H₄³⁺ as an even chain, lowest π state: a two-sided bound from Temple's inequality, with the next level bounded by Sturmians

An electron moves around these fixed nuclei, with positions (x, y, z) in bohr:
  1: charge 1 at (0, 0, −1.5)
  2: charge 1 at (0, 0, −0.5)
  3: charge 1 at (0, 0, 0.5)
  4: charge 1 at (0, 0, 1.5)
E is the lowest level that is odd in x. In atomic units, without the constant repulsion between the nuclei, H = −∇²/2 + V, where V is the sum over the nuclei of −(charge)/(distance from the nucleus). The lowest such state is χ = x times a positive function, as it has no nodes beyond those that its symmetry forces. Since ∇²χ = 0, ∇²(χf) = χΔf, where Δf = ∇²f + 2∇χ·∇f/χ.
A variational calculation with many Gaussians gives E ≈ −1.3655 (computed). It guides the search, but the proof does not rely on it. The task is to bound E from both sides, without a basis set. Proved bounds are rounded outwards at each step, and the window comes from the printed bounds.

Let E₁ be the next level among states that are odd in x and even in y and z, as the lowest one is. On these states (H − E)(H − E₁) ≥ 0, as no level lies between. For a trial state with mean ⟨H⟩ < E₁ and variance σ² = ⟨H²⟩ − ⟨H⟩², that gives
  ⟨H⟩ − σ²/(E₁ − ⟨H⟩) ≤ E ≤ ⟨H⟩ (Temple's inequality).
E₁ may be replaced by a proved lower bound that is still above ⟨H⟩, but not by a variational estimate, which is too high. So first bound E₁ from below.

Let T = (k² − ∇²)/2. By the Birman–Schwinger principle, H has as many levels below −k²/2 as −kT⁻¹V has eigenvalues above k. For one nucleus of charge Z, that operator's eigenvalues are Z/n, and its eigenfunctions are the Sturmians of shell n, which are hydrogen-like orbitals that all have the exponent k. Keep the shells n ≤ N on each nucleus, and raise its other eigenvalues to Z/(N + 1). In the inner product ⟨f|T|g⟩, that gives
  −kT⁻¹V ≤ C + F,
where the number C is the sum of Z/(N + 1) over the nuclei, and F is the sum of Z(1/n − 1/(N + 1)) times the projection on each shell that is kept. F has finite rank, so its eigenvalues are those of a small matrix of the Sturmians' overlaps. These are polynomials times exponentials, such as (1 + kR) exp(−kR) for two 1s Sturmians a distance R apart. If C plus F's second largest eigenvalue on these states is at most k, then E₁ ≥ −k²/2. Each step tries one more shell on each group of nuclei, up to N = 3, and keeps the best if it gains enough. Here are the smallest such k, rounded up, as shells are added, where N is listed for the groups of nuclei {1, 4} and {2, 3}:
  N | size of the matrix | C | k | F's two largest eigenvalues | −k²/2, rounded down
  2, 2 | 2 | 1.333 | 1.38 | 0.443, 0.045 | −0.96
  3, 2 | 4 | 1.167 | 1.29 | 0.593, 0.116 | −0.84 (kept)
  2, 3 | 4 | 1.167 | 1.32 | 0.608, 0.152 | −0.88
  3, 3 | 6 | 1.000 | 1.22 | 0.768, 0.218 | −0.75 (kept)
At k = 1.22, the condition was verified in interval arithmetic, which proves E₁ ≥ −0.75.

Terms that are alike share a coefficient, and are written as sums:
  Σ is over all the nuclei
  Σ_A is over nuclei 1 and 4
  Σ_B is over nuclei 2 and 3
  Σ_K is over the pairs (1, 2) and (4, 3), 1.0 apart
  Σ_L is over the pair (2, 3), 1.0 apart
Inside a sum, a is the electron's distance from the first nucleus and b from the second. So |∇a| = 1 and Δa = 4/a, and c = ∇a·∇b is the cosine of the angle between the directions to the two nuclei. Also r² = x² + y² + z².

Now take ψ = χP, with P a combination of Slater-like functions, so that Hψ = χ(VP − ΔP/2). The variance is the mean square of Hψ/ψ − ⟨H⟩, the deviation of the local energy. The tables of regions show where that is large, but do not steer the search. Each round scans a fixed list of functions, with exponents and constants sized from the variational calculation, skipping any that are nearly combinations of those in use. Of the candidates that do not raise ⟨H⟩ too far, it keeps the one that gives the least σ². The others shown are sampled afterwards, favouring a low σ² or ⟨H⟩ but leaving out near-ties with the one kept. These rounds are only computed, and the last state is then treated rigorously.

Using the computed E, draw an exponent at random near 0.9√(−2E), and round it. Start with equal orbitals on all the nuclei, P = Σ(exp(−1.5a)).
Then ⟨H⟩ ≈ −1.33 and σ² ≈ 0.10. Temple's correction is about 0.10/0.58 ≈ 0.17.

Round 1. The variance comes from these regions:
  region | probability | share of σ² | mean deviation there
  within 0.3 of nucleus 1 or 4 | under 0.5% | 15% | 4.0
  within 0.3 of nucleus 2 or 3 | under 0.5% | 8% | 2.2
  in between | 95% | 77% | −0.01
  over 3 from every nucleus | 5% | under 0.5% | −0.02
Some of the candidates have these Laplacians:
  f = exp(−2√(3 + r²)), Δf = (4r²/(3 + r²) + 2r²/((3 + r²)√(3 + r²)) − 10/√(3 + r²)) exp(−2√(3 + r²)).
  f = exp(−1.5√(3 + r²)), Δf = (2.25r²/(3 + r²) + 1.5r²/((3 + r²)√(3 + r²)) − 7.5/√(3 + r²)) exp(−1.5√(3 + r²)).
  f = Σ_A(exp(−1.5a)/(5 + a)), Δf = Σ_A((−6/(a(5 + a)) + 2.25/(5 + a) − 4/(a(5 + a)²) + 3/(5 + a)² + 2/(5 + a)³) exp(−1.5a)).
  f = r² exp(−1.5√(10 + r²)), Δf = (10 + 2.25r⁴/(10 + r²) + 1.5r⁴/((10 + r²)√(10 + r²)) − 13.5r²/√(10 + r²)) exp(−1.5√(10 + r²)).
With the coefficients that minimize σ² for each of the 81 candidates, the results include:
  function | its coefficient | ⟨H⟩ | σ²
  exp(−2√(3 + r²)) | 43 | −1.3624 | 0.0102
  exp(−1.5√(3 + r²)) | 13 | −1.3540 | 0.0168
  Σ_A(exp(−1.5a)/(5 + a)) | −3.3 | −1.3546 | 0.0460
  r² exp(−1.5√(10 + r²)) | 1.3 | −1.3103 | 0.0907
Keep exp(−2√(3 + r²)). Rounded, P = Σ(exp(−1.5a)) + 40 exp(−2√(3 + r²)).
Then ⟨H⟩ ≈ −1.362 and σ² ≈ 0.010. Temple's correction is about 0.010/0.61 ≈ 0.016.

Round 2. The variance comes from these regions:
  region | probability | share of σ² | mean deviation there
  within 0.3 of nucleus 1 or 4 | under 0.5% | 16% | 1.8
  over 3 from every nucleus | 3% | 5% | −0.12
  elsewhere | 97% | 79% | within ±0.005
Some of the candidates have these Laplacians:
  f = Σ_K(a exp(−1.5b)), Δf = Σ_K((4/a − 6a/b + 2.25a − 3c) exp(−1.5b)).
  f = Σ_K((a − b) exp(−1.5a)), Δf = Σ_K((4/a − 4/b − 9 + 6b/a + 2.25a − 2.25b + 3c) exp(−1.5a)).
  f = Σ_L(exp(−2a − 2b)), Δf = Σ_L((−8/a − 8/b + 8 + 8c) exp(−2a − 2b)).
  f = Σ_L(ab exp(−a − b)), Δf = Σ_L((4a/b + 4b/a − 6a − 6b + 2c + 2ab − 2ac − 2bc + 2abc) exp(−a − b)).
  f = Σ_A(exp(−1.5a)/(2 + a)), Δf = Σ_A((−6/(a(2 + a)) + 2.25/(2 + a) − 4/(a(2 + a)²) + 3/(2 + a)² + 2/(2 + a)³) exp(−1.5a)).
  f = Σ_K(exp(−1.5a)/(5 + b)), Δf = Σ_K((−6/(a(5 + b)) + 2.25/(5 + b) − 4/(b(5 + b)²) + 3c/(5 + b)² + 2/(5 + b)³) exp(−1.5a)).
With the coefficients that minimize σ² for each of the 80 candidates, the results include:
  function | its coefficient | ⟨H⟩ | σ²
  Σ_K(a exp(−1.5b)) | 0.29 | −1.3641 | 0.00748
  Σ_K((a − b) exp(−1.5a)) | 0.38 | −1.3639 | 0.00250
  Σ_L(exp(−2a − 2b)) | 1.3 | −1.3623 | 0.00896
  Σ_L(ab exp(−a − b)) | no gain (meaning under about 1%)
  Σ_A(exp(−1.5a)/(2 + a)) | −0.97 | −1.3637 | 0.00451
  Σ_K(exp(−1.5a)/(5 + b)) | −2.7 | −1.3634 | 0.00623
Keep Σ_K((a − b) exp(−1.5a)). Rounded, P = Σ(exp(−1.5a)) + 28 exp(−2√(3 + r²)) + 0.4 Σ_K((a − b) exp(−1.5a)).
Then ⟨H⟩ ≈ −1.3638 and σ² ≈ 0.0025. Temple's correction is about 0.0025/0.61 ≈ 0.0041.

Round 3. The variance comes from these regions:
  region | probability | share of σ² | mean deviation there
  within 0.3 of nucleus 2 or 3 | under 0.5% | 16% | 0.5
  over 3 from every nucleus | 3% | 12% | −0.09
  elsewhere | 97% | 72% | 0.003
Some of the candidates have these Laplacians:
  f = exp(−1.5√(10 + r²)), Δf = (2.25r²/(10 + r²) + 1.5r²/((10 + r²)√(10 + r²)) − 7.5/√(10 + r²)) exp(−1.5√(10 + r²)).
  f = z² exp(−1.5√(3 + r²))/(3 + r²), Δf = (2/(3 + r²) − 13.5z²/((3 + r²)√(3 + r²)) − 18z²/(3 + r²)² + 2.25r²z²/(3 + r²)² + 7.5r²z²/((3 + r²)²√(3 + r²)) + 8r²z²/(3 + r²)³) exp(−1.5√(3 + r²)).
  f = Σ_B(a exp(−1.5a)), Δf = Σ_B((4/a − 9 + 2.25a) exp(−1.5a)).
  f = Σ_B(a² exp(−4a)), Δf = Σ_B((10 − 32a + 16a²) exp(−4a)).
  f = Σ_L((a + b)² exp(−0.75a − 0.75b)), Δf = Σ_L((8(a + b)/a − 3(a + b)²/a + 8(a + b)/b − 3(a + b)²/b + 4(1 + c) − 6(1 + c)(a + b) + 1.125(1 + c)(a + b)²) exp(−0.75a − 0.75b)).
With the coefficients that minimize σ² for each of the 79 candidates, the results include:
  function | its coefficient | ⟨H⟩ | σ²
  exp(−1.5√(10 + r²)) | 8.3 | −1.36530 | 0.00120
  z² exp(−1.5√(3 + r²))/(3 + r²) | 1.6 | −1.36393 | 0.00236
  Σ_B(a exp(−1.5a)) | 0.19 | −1.36524 | 0.00117
  Σ_B(a² exp(−4a)) | 0.37 | −1.36369 | 0.00242
  Σ_L((a + b)² exp(−0.75a − 0.75b)) | 0.025 | −1.36521 | 0.00132
Keep Σ_B(a exp(−1.5a)). Rounded, P = Σ(exp(−1.5a)) + 22 exp(−2√(3 + r²)) + 0.4 Σ_K((a − b) exp(−1.5a)) + 0.2 Σ_B(a exp(−1.5a)).
Then ⟨H⟩ ≈ −1.3652 and σ² ≈ 0.0012. Temple's correction is about 0.0012/0.62 ≈ 0.0019.

Round 4. The variance comes from these regions:
  region | probability | share of σ² | mean deviation there
  within 0.3 of nucleus 1 or 4 | under 0.5% | 1% | −0.08
  within 0.3 of nucleus 2 or 3 | under 0.5% | 11% | 0.21
  in between | 95% | 85% | within ±0.0005
  over 3 from every nucleus | 5% | 3% | −0.001
Some of the candidates have these Laplacians:
  f = Σ_L(exp(−a − b)), Δf = Σ_L((−4/a − 4/b + 2 + 2c) exp(−a − b)).
  f = Σ_A(a exp(−1.5a)), Δf = Σ_A((4/a − 9 + 2.25a) exp(−1.5a)).
  f = Σ_L(b exp(−1.5a) + a exp(−1.5b)), Δf = Σ_L((4/b − 6b/a + 2.25b − 3c) exp(−1.5a) + (4/a − 6a/b + 2.25a − 3c) exp(−1.5b)).
  f = Σ_K((b − a) exp(−1.5b)), Δf = Σ_K((−4/a + 4/b − 9 + 6a/b − 2.25a + 2.25b + 3c) exp(−1.5b)).
With the coefficients that minimize σ² for each of the 78 candidates, the results include:
  function | its coefficient | ⟨H⟩ | σ²
  Σ_L(ab exp(−a − b)) | −0.54 | −1.36514 | 9.61×10⁻⁴
  Σ_L(exp(−a − b)) | 0.62 | −1.36527 | 5.36×10⁻⁴
  Σ_A(a exp(−1.5a)) | −0.033 | −1.36528 | 0.00115
  Σ_L(b exp(−1.5a) + a exp(−1.5b)) | −0.20 | −1.36532 | 4.51×10⁻⁴
  Σ_K((b − a) exp(−1.5b)) | −0.069 | −1.36528 | 9.79×10⁻⁴
Keep Σ_L(b exp(−1.5a) + a exp(−1.5b)). Rounded, P = Σ(exp(−1.5a)) + 15 exp(−2√(3 + r²)) + 0.45 Σ_K((a − b) exp(−1.5a)) + 0.34 Σ_B(a exp(−1.5a)) − 0.2 Σ_L(b exp(−1.5a) + a exp(−1.5b)).
Then ⟨H⟩ ≈ −1.36531 and σ² ≈ 4.6×10⁻⁴. Temple's correction is about 4.6×10⁻⁴/0.62 ≈ 7.4×10⁻⁴.

Round 5. The variance comes from these regions:
  region | probability | share of σ² | mean deviation there
  within 0.3 of nucleus 1 or 4 | under 0.5% | 8% | −0.10
  within 0.3 of nucleus 2 or 3 | under 0.5% | 1% | 0.03
  in between | 95% | 83% | within ±0.0005
  over 3 from every nucleus | 5% | 8% | 0.006
Some of the candidates have these Laplacians:
  f = Σ_B(exp(−1.5a)), Δf = Σ_B((2.25 − 6/a) exp(−1.5a)).
  f = Σ_K(exp(−1.5b)/(5 + a)), Δf = Σ_K((−6/(b(5 + a)) + 2.25/(5 + a) − 4/(a(5 + a)²) + 3c/(5 + a)² + 2/(5 + a)³) exp(−1.5b)).
  f = Σ_K(exp(−0.3a − 1.2b)), Δf = Σ_K((−1.2/a − 4.8/b + 0.09(17 + 8c)) exp(−0.3a − 1.2b)).
  f = z² exp(−1.5√(10 + r²))/(10 + r²), Δf = (2/(10 + r²) − 13.5z²/((10 + r²)√(10 + r²)) − 18z²/(10 + r²)² + 2.25r²z²/(10 + r²)² + 7.5r²z²/((10 + r²)²√(10 + r²)) + 8r²z²/(10 + r²)³) exp(−1.5√(10 + r²)).
With the coefficients that minimize σ² for each of the 76 candidates, the results include:
  function | its coefficient | ⟨H⟩ | σ²
  Σ_B(exp(−1.5a)) | 0.16 | −1.36533 | 3.12×10⁻⁴
  Σ_K(exp(−1.5b)/(5 + a)) | 1.5 | −1.36533 | 2.90×10⁻⁴
  Σ_K(exp(−0.3a − 1.2b)) | 0.94 | −1.36533 | 2.19×10⁻⁴
  Σ_A(a exp(−1.5a)) | −0.030 | −1.36537 | 4.26×10⁻⁴
  z² exp(−1.5√(10 + r²))/(10 + r²) | −6.8 | −1.36539 | 4.01×10⁻⁴
Keep Σ_K(exp(−0.3a − 1.2b)). Rounded, P = Σ(exp(−1.5a)) + 19 exp(−2√(3 + r²)) + 0.38 Σ_K((a − b) exp(−1.5a)) + 0.58 Σ_B(a exp(−1.5a)) − 0.34 Σ_L(b exp(−1.5a) + a exp(−1.5b)) + 0.9 Σ_K(exp(−0.3a − 1.2b)).
Then ⟨H⟩ ≈ −1.36532 and σ² ≈ 2.2×10⁻⁴. Temple's correction is about 2.2×10⁻⁴/0.62 ≈ 3.5×10⁻⁴.
One more round still finds a gain, but only five rounds were planned, so stop here.

For the last state kept, integration with interval arithmetic on boxes, with separate bounds at the nuclei and far away, gives −1.365338 ≤ ⟨H⟩ ≤ −1.365307 and σ² ≤ 2.23×10⁻⁴. Temple's correction is at most 2.23×10⁻⁴/0.615 ≤ 3.63×10⁻⁴, which proves −1.365701 ≤ E ≤ −1.365307, a window of 3.9×10⁻⁴.